Ising model on the cubic lattice of linked octahedra, with J₁, J₂, J₃, J₄ and h

The infinite cubic lattice of linked octahedra consists of the integer points (x, y, z) with exactly two coordinates divisible by 3, with metric R² = x² + y² + z². Each site has a spin σ = ±1, and H = Σ J σᵢσⱼ − Σ h σᵢ, counting each pair once, with couplings labelled by symmetry class.

class | R² | example | pairs per site
1 | 1 | (1,0,0) to (2,0,0) | 1/2
2 | 2 | (1,0,0) to (0,1,0) | 2
3 | 4 | (−1,0,0) to (1,0,0) | 1/2
4 | 5 | (2,0,0) to (0,1,0) | 4

Bound the ground-state energy per site, E₀, for (J₁, J₂, J₃, J₄, h) = (20, 7, 1, 2, 28), (8, 3, −2, 2, 4), (6, 3, 1, 1, 8) and (3, 2, 1, 1, 7).

With spatial averages M = ⟨σ⟩ and C = ⟨σᵢσⱼ⟩, the energy per site is E = (1/2)J₁C₁ + 2J₂C₂ + (1/2)J₃C₃ + 4J₄C₄ − hM. An inequality that holds in every state of a small cluster can be averaged over all the cluster's symmetry images. That makes it a linear constraint on these moments in any configuration, periodic or not. Below, a, b, c, … are the values on a cluster's sites, in order, and brackets give the classes of their pairs. Each step adds a constraint that the last optimum violates, and minimizes E again. The steps were picked from a wider search, with the final certificate known.

For (20, 7, 1, 2, 28), E = −28M + 10C₁ + 14C₂ + (1/2)C₃ + 8C₄. Term by term, E ≥ −121/2 at the moments (M, C₁, C₂, C₃, C₄) = (1, −1, −1, −1, −1).
On the pair a (1,0,0), b (2,0,0) [in class 1], L₁ = ⟨(1−a)(1−b)⟩ = 1 − 2M + C₁ ≥ 0. It was −2 at the last optimum; now linear programming gives E ≥ −81/2 at (1, 1, −1, −1, −1).
On (2,0,0), (0,1,0) [in class 4], L₂ = ⟨(1−a)(1−b)⟩ = 1 − 2M + C₄ ≥ 0. It was −2; now E ≥ −65/2 at (0, −1, −1, −1, −1).
On the equilateral triangle a (1,0,0), b (0,1,0), c (0,0,1) [all pairs in class 2], ⟨(a+b+c)²⟩ = 3 + 6C₂ ≥ 1, as the sum is odd, so L₃ = 1 + 3C₂ ≥ 0. It was −2; now E ≥ −139/6 at (0, −1, −1/3, −1, −1).
On the tetrahedron a (1,0,0), b (2,0,0), c (0,1,0), d (0,0,1) [ab in class 1; ac, ad, cd in 2; bc, bd in 4], ⟨(a+b+c+d−1)²⟩ = 5 − 8M + 2C₁ + 6C₂ + 4C₄ ≥ 1, so L₄ = 2 − 4M + C₁ + 3C₂ + 2C₄ ≥ 0. It was −2; now E ≥ −91/6 at (1, 1, −1/3, −1, 1).
On (−1,0,0), (1,0,0) [in class 3], L₅ = ⟨(1−a)(1−b)⟩ = 1 − 2M + C₃ ≥ 0. It was −2, but (0, −1, −1/3, −1, 0) still reaches −91/6.
On the regular octahedron a (0,0,−1), b (0,−1,0), c (−1,0,0), d (1,0,0), e (0,1,0), f (0,0,1) [ab, ac, ad, ae, bc, bd, bf, ce, cf, de, df, ef in 2; af, be, cd in 3], ⟨(a+b+c+d+e+f−1)²⟩ = 7 − 12M + 24C₂ + 6C₃ ≥ 1, so L₆ = 1 − 2M + 4C₂ + C₃ ≥ 0. It was −4/3; now E ≥ −29/2 at (0, −1, −1/3, 1/3, 0).
On a (0,0,−1), b (1,0,0), c (2,0,0), d (0,1,0), e (0,2,0), f (0,0,1), add these lines, whose means follow the arrows:
  −(a + c + e + f) − 2(b + d) → −8M
  2(bc + de) → 4C₁
  3bd + 2(ab + ad + bf + df) → 11C₂
  af → C₃
  ac + ae + be + cd + cf + ef → 6C₄
Over 2⁶ states the least sum is −6, so L₇ = 6 − 8M + 4C₁ + 11C₂ + C₃ + 6C₄ ≥ 0. It was −4/3; now E ≥ −43/3 at (1/6, −2/3, −1/3, 2/3, 1/6).
The certificate is E + 43/3 = (47/8)L₁ + (1/12)L₃ + (29/8)L₄ + (3/8)L₆ + (1/8)L₇, in which no term is negative. From above, a search of periodic cells suggests σ = −1 only at (1,0,−3), (0,0,−1), (−1,0,0), (2,0,0), (0,0,1), (0,3,1), (0,−1,3), (2,0,3), (0,1,3), (0,0,5), with periods (3,3,0), (3,−3,0), (3,0,6) (24-site cell). Per cell 10 of 12, 32 of 48, 2 of 12 and 40 of 96 pairs are antiparallel, which matches the optimum, so E₀ = −43/3.
Relative to the ordering energy (a uniformly random configuration’s energy minus this one’s), 43/3, the gap went 322%, 183%, 127%, 62%, 5.8%, 5.8%, 1.2%, 0, and dropping one constraint reopens it to 73% (L₁), 0.17% (L₃), 20% (L₄), 3.5% (L₆) or 1.2% (L₇). For general couplings the multipliers are (3J₁ − J₃ − 20J₄ + h)/8 on L₁, (J₁ + 8J₂ − 7J₃ − 20J₄ − h)/12 on L₃, (4J₄ + 3h − 3J₁ − 3J₃)/8 on L₄, (3J₃ + h − J₁ − 4J₄)/8 on L₆ and (J₁ + J₃ + 4J₄ − h)/8 on L₇. Varying h alone, the proof holds for 25 ≤ h ≤ 29. Above 29 the structure is beaten by σ = −1 only at (0,−1,0), (2,0,0), (0,1,0), (1,0,3), with periods (3,3,0), (3,0,3), (0,3,3) (12-site cell), with moments (1/3, −1/3, −1/3, 1, 1/3).

For (8, 3, −2, 2, 4), E = −4M + 4C₁ + 6C₂ − C₃ + 8C₄. With L₁ to L₇, E ≥ −35/3 at (−5/6, −1, −1/3, 1, −1).
On (1,0,0), (2,0,0), (0,1,0) [ab in 1; ac in 2; bc in 4], (a+b+c)² ≥ 1 gives L₈ = 1 + C₁ + C₂ + C₄ ≥ 0. It was −4/3; now E ≥ −9 at (0, 0, 0, 1, −1).
On (2,0,0), (0,1,0), (0,0,1) [bc in 2; ab, ac in 4], (a+b+c)² ≥ 1 gives L₉ = 1 + C₂ + 2C₄ ≥ 0. It was −1; now E ≥ −39/5 at (1/5, −3/5, 1/5, 1, −3/5).
On (2,0,0), (0,1,0), (2,3,0) [ab in 4; bc in a further class 5, with R² = 8; ac in a further class 6, with R² = 9], (a+b−c)² ≥ 1 gives 1 + C₄ − C₅ − C₆ ≥ 0. On a (1,0,0), b (2,0,0), c (0,1,0), d (3,1,0) [ab in 1; ac, bd in 2; ad, bc in 4; cd in 6], ⟨(a+b+c+d−1)²⟩ = 5 − 8M + 2C₁ + 4C₂ + 4C₄ + 2C₆ ≥ 1, so 2 − 4M + C₁ + 2C₂ + 2C₄ + C₆ ≥ 0. On a (1,0,0), b (2,0,0), c (0,1,0), d (0,2,0), e (0,0,1) [ab, cd in 1; ac, ae, ce in 2; ad, bc, be, de in 4; bd in 5], ⟨(a+b+c+d+e)²⟩ = 5 + 4C₁ + 6C₂ + 8C₄ + 2C₅ ≥ 1, so 2 + 2C₁ + 3C₂ + 4C₄ + C₅ ≥ 0. Adding these three cancels C₅ and C₆ and leaves L₁₀ = 5 − 4M + 3C₁ + 5C₂ + 7C₄ ≥ 0. It was −4/5; now E ≥ −7 at (1/6, −2/3, 0, 1, −1/3).
The certificate is E + 7 = L₈ + L₁₀ + (1 − C₃). Take σ = −1 only where x + y + z ≡ 0 mod 2 (12-site cell). Per cell 6 of 6, 0 of 24, 0 of 6 and 48 of 48 pairs are antiparallel, and the moments are (0, −1, 1, 1, −1), so E₀ = −7.
Relative to the ordering energy, 7, the gap went 67%, 29%, 11%, 0, and dropping one constraint reopens it to 9.5% (L₈) or 11% (L₁₀). The simpler choice of σ = −1 only where z ≡ 1, 2 mod 3 (6-site cell) has moments (1/3, 1, −1/3, 1, −1/3), so the certificate's nonzero terms are L₈ = 4/3 and L₁₀ = 8/3, and it lies 4/3 + 8/3 = 4 above the lower bound.

For (6, 3, 1, 1, 8), E = −8M + 3C₁ + 6C₂ + (1/2)C₃ + 4C₄. With L₁ to L₁₀, E ≥ −299/62 at (7/31, −17/31, 3/31, −17/31, −13/31).
On a (0,0,−1), b (0,−1,0), c (−1,0,0), d (1,0,0), e (2,0,0), f (0,1,0), g (0,2,0), k (0,0,1), l (0,0,2), add:
  −3(a + b + c + e + g + l) − 6(d + f + k) → −36M
  5(de + fg + kl) → 15C₁
  5(df + dk + fk) + 3(ad + af + bd + bk + cf + ck) + ab + ac + bc → 36C₂
  ak + bf + cd → 3C₃
  2(ae + ag + be + bl + cg + cl + dg + dl + ef + ek + fl + gk) → 24C₄
Over 2⁹ states the least sum is −22, so L₁₁ = 22 − 36M + 15C₁ + 36C₂ + 3C₃ + 24C₄ ≥ 0. It was −80/31; now E ≥ −9/2 at (1/3, −1/3, 0, −1/3, −1/6).
On the sites of L₁₁, add:
  −2(e + g + l) − 3(a + b + c) − 5(d + f + k) → −30M
  2(de + fg + kl) → 6C₁
  3(df + dk + fk) + 2(ad + af + bd + bk + cf + ck) + ab + ac + bc → 24C₂
  ak + bf + cd → 3C₃
  ae + ag + be + bl + cg + cl + dg + dl + ef + ek + fl + gk → 12C₄
Over 2⁹ states the least sum is −13, so L₁₂ = 13 − 30M + 6C₁ + 24C₂ + 3C₃ + 12C₄ ≥ 0. It was −2; now E ≥ −187/42 at (2/7, −3/7, 1/7, −1/21, −3/7).
On a (0,0,−1), b (0,−1,0), c (−2,0,0), d (−1,0,0), e (1,0,0), f (2,0,0), g (0,1,0), k (0,2,0), l (0,0,1), m (0,0,2), add:
  −3(c + f) − 4(a + b + k + m) − 5(d + e) − 6(g + l) → −44M
  4(gk + lm) + 3(cd + ef) → 14C₁
  4gl + 3(dg + dl + eg + el) + 2(ab + ad + ae + ag + bd + be + bl) → 30C₂
  2(al + bg + de) → 6C₃
  2(ac + af + ak + bc + bf + bm + dk + dm + ek + em + gm + kl) + cg + cl + fg + fl → 28C₄
Over 2¹⁰ states the least sum is −22, so L₁₃ = 11 − 22M + 7C₁ + 15C₂ + 3C₃ + 14C₄ ≥ 0. It was −16/7; now E ≥ −79/18 at (2/9, −5/9, −1/9, 1/3, −1/9).
The certificate is E + 79/18 = (2/3)L₁ + (11/36)L₄ + (1/9)L₁₁ + (1/36)L₁₂ + (1/36)L₁₃. Take σ = −1 only at (0,0,−1), (0,−1,0), (0,2,0), (0,4,0), (0,0,1), (2,0,3), (0,0,5), with periods (3,0,0), (0,3,3), (0,−3,6) (18-site cell). Per cell 7 of 9, 20 of 36, 3 of 9 and 40 of 72 pairs are antiparallel, which matches the optimum, so E₀ = −79/18.
Relative to the ordering energy, 79/18, the gap went 9.9%, 2.5%, 1.4%, 0, and dropping one constraint reopens it to 10% (L₁), 2.1% (L₄), 2.5% (L₁₁), 0.63% (L₁₂) or 1.4% (L₁₃). As C₃ = 1/3 − (13/6)L₄ + (1/6)L₁₂ + (1/6)L₁₃, any configuration within ε of E₀ has 1/3 − (78/11)ε ≤ C₃ ≤ 1/3 + 6ε.

For (3, 2, 1, 1, 7), E = −7M + (3/2)C₁ + 4C₂ + (1/2)C₃ + 4C₄. With L₁ to L₁₃, E ≥ −53/15 at (4/15, 1/5, −1/15, 1/3, −7/15).
On a (0,−1,0), b (−1,0,0), c (1,0,0), d (2,0,0), e (0,1,0), f (0,2,0), g (0,0,1), k (0,0,2), add:
  −2(d + f) − 5(a + b + c + e) − 6(g + k) → −36M
  4gk + 2(cd + ef) → 8C₁
  3(ac + ag + be + bg + cg + eg) + 2(ab + ce) → 22C₂
  2(ae + bc) → 4C₃
  3(ak + bk + ck + ek) + 2(ad + bf) + dg + fg → 18C₄
  dk + fk − 2df → 0, in class 5
Over 2⁸ states the least sum is −16, so L₁₄ = 8 − 18M + 4C₁ + 11C₂ + 2C₃ + 9C₄ ≥ 0. It was −4/15; now E ≥ −7/2 at (1/4, 0, 0, 1/2, −1/2).
On a (1,0,0), b (2,0,0), c (0,1,0), d (3,1,0), e (0,2,0), f (3,2,0), g (1,3,0), k (2,3,0), l (0,0,1), m (3,0,1), o (0,3,1), p (3,3,1), add:
  −4(l + m + o + p) − 5(a + b + c + d + e + f + g + k) → −56M
  3(ab + ce + df + gk) → 12C₁
  3(al + bm + cl + dm + eo + fp + go + kp) + 2(ac + bd + eg + fk) → 32C₂
  2(ad + ae + am + bc + bf + bl + cg + co + dk + dp + ek + el + fg + fm + gp + ko) → 32C₄
  lm + lo + mp + op − (ag + bk + cd + ef) → 0, in class 6
Over 2¹² states the least sum is −28, so L₁₅ = 7 − 14M + 3C₁ + 8C₂ + 8C₄ ≥ 0. It was −1/2; now E ≥ −113/33 at (8/33, 1/11, 1/33, 5/33, −17/33).
On a (0,0,−2), b (0,0,−1), c (0,−2,0), d (0,−1,0), e (−2,0,0), f (−1,0,0), g (1,0,0), k (2,0,0), l (0,1,0), m (0,2,0), o (0,0,1), p (0,0,2), add:
  −2(a + c + e + k + m + p) − 4(b + d + f + g + l + o) → −36M
  2(ab + cd + ef + gk + lm + op) → 12C₁
  2(bd + bf + bg + bl + df + dg + do + fl + fo + gl + go + lo) → 24C₂
  2(bo + dl + fg) → 6C₃
  ad + af + ag + al + bc + be + bk + bm + cf + cg + co + de + dk + dp + el + eo + fm + fp + gm + gp + kl + ko + lp + mo → 24C₄
Over 2¹² states the least sum is −18, so L₁₆ = 3 − 6M + 2C₁ + 4C₂ + C₃ + 4C₄ ≥ 0. It was −2/33; now E ≥ −41/12 at (1/4, 1/6, 0, 1/6, −1/2).
On a (0,0,−2), b (3,0,−2), c (0,0,−1), d (3,0,−1), e (0,−2,0), f (3,−2,0), g (0,−1,0), k (3,−1,0), l (1,0,0), m (2,0,0), o (0,1,0), p (3,1,0), r (0,2,0), s (3,2,0), t (0,0,1), u (3,0,1), v (0,0,2), w (3,0,2), add:
  −2(a + b + e + f + r + s + v + w) − 5(c + d + g + k + o + p + t + u) − 12(l + m) → −80M
  4lm + ac + bd + eg + fk + or + ps + tv + uw → 12C₁
  3(cl + dm + gl + km + lo + lt + mp + mu) + 2(cg + co + dk + dp + gt + ku + ot + pu) → 40C₂
  2(ct + du + go + kp) → 8C₃
  2(al + bm + cm + dl + el + fm + gm + kl + lp + lr + lu + lv + mo + ms + mt + mw) + ag + ao + bk + bp + ce + cr + df + ds + et + fu + gv + kw + ov + pw + rt + su → 48C₄
  cd + gk + op + tu − (ab + ef + rs + vw) → 0, in class 6
Over 2¹⁸ states the least sum is −36, so L₁₇ = 9 − 20M + 3C₁ + 10C₂ + 2C₃ + 12C₄ ≥ 0. It was −7/6; now E ≥ −73/22 at (7/22, −4/11, 1/22, 4/11, −5/22).
On a (1,0,0), b (2,0,0), c (0,1,0), d (3,1,0), e (0,2,0), f (3,2,0), g (1,3,0), k (2,3,0), add:
  −2(a + b + c + d + e + f + g + k) → −16M
  ab + ce + df + gk → 4C₁
  ac + bd + eg + fk → 4C₂
  ad + ae + bc + bf + cg + dk + ek + fg → 8C₄
Over 2⁸ states the least sum is −8, so L₁₈ = 2 − 4M + C₁ + C₂ + 2C₄ ≥ 0. It was −1/22; now E ≥ −209/63 at (19/63, −1/3, 1/63, 23/63, −5/21).
The certificate is E + 209/63 = (2/21)L₁₄ + (4/21)L₁₅ + (17/126)L₁₆ + (11/126)L₁₇ + (1/63)L₁₈. Take σ = −1 only at (−1,0,−3), (0,1,−3), (−3,0,−1), (0,3,−1), (−5,0,0), (−1,0,0), (1,0,0), (5,0,0), (−6,1,0), (3,1,0), (−3,2,0), (1,3,0), (0,0,1), (0,3,1), (3,0,2), (2,0,3), (4,0,3), (0,1,3), (0,0,5), (0,0,7), (0,2,9), with periods (3,3,−3), (−3,3,3), (9,0,6) (60-site cell). Per cell 21 of 30, 60 of 120, 9 of 30 and 144 of 240 pairs are antiparallel, and the moments are (3/10, −2/5, 0, 2/5, −1/5), so −209/63 ≤ E₀ ≤ −33/10. The gap, (11/126)·(1/5) = 11/630, comes from L₁₇ = 1/5. The search did not close it.
Relative to the ordering energy, 33/10, the gap went 7.1%, 6.1%, 3.8%, 3.5%, 0.55%, 0.53%, and dropping one constraint widens it to 1.0% (L₁₄), 1.0% (L₁₅), 0.57% (L₁₆), 3.5% (L₁₇) or 0.55% (L₁₈). The simpler choice of σ = −1 only at (1,0,−3), (0,0,−2), (0,3,−2), (1,−3,0), (0,−1,0), (0,1,0), (3,1,0), (1,3,0), (0,5,0), (0,0,1), (0,−3,2), (0,3,2), (0,−2,3), (2,0,3), (0,2,3), (0,3,4), (0,0,5), with periods (6,0,0), (3,6,0), (3,0,6) (48-site cell) has moments (7/24, −5/12, 0, 5/12, −5/24), so the certificate's nonzero terms are L₁₄ = 1/24 and L₁₇ = 1/4, and it lies (2/21)·(1/24) + (11/126)·(1/4) = 13/504 above the lower bound.

The searches whose results were kept took 4 s.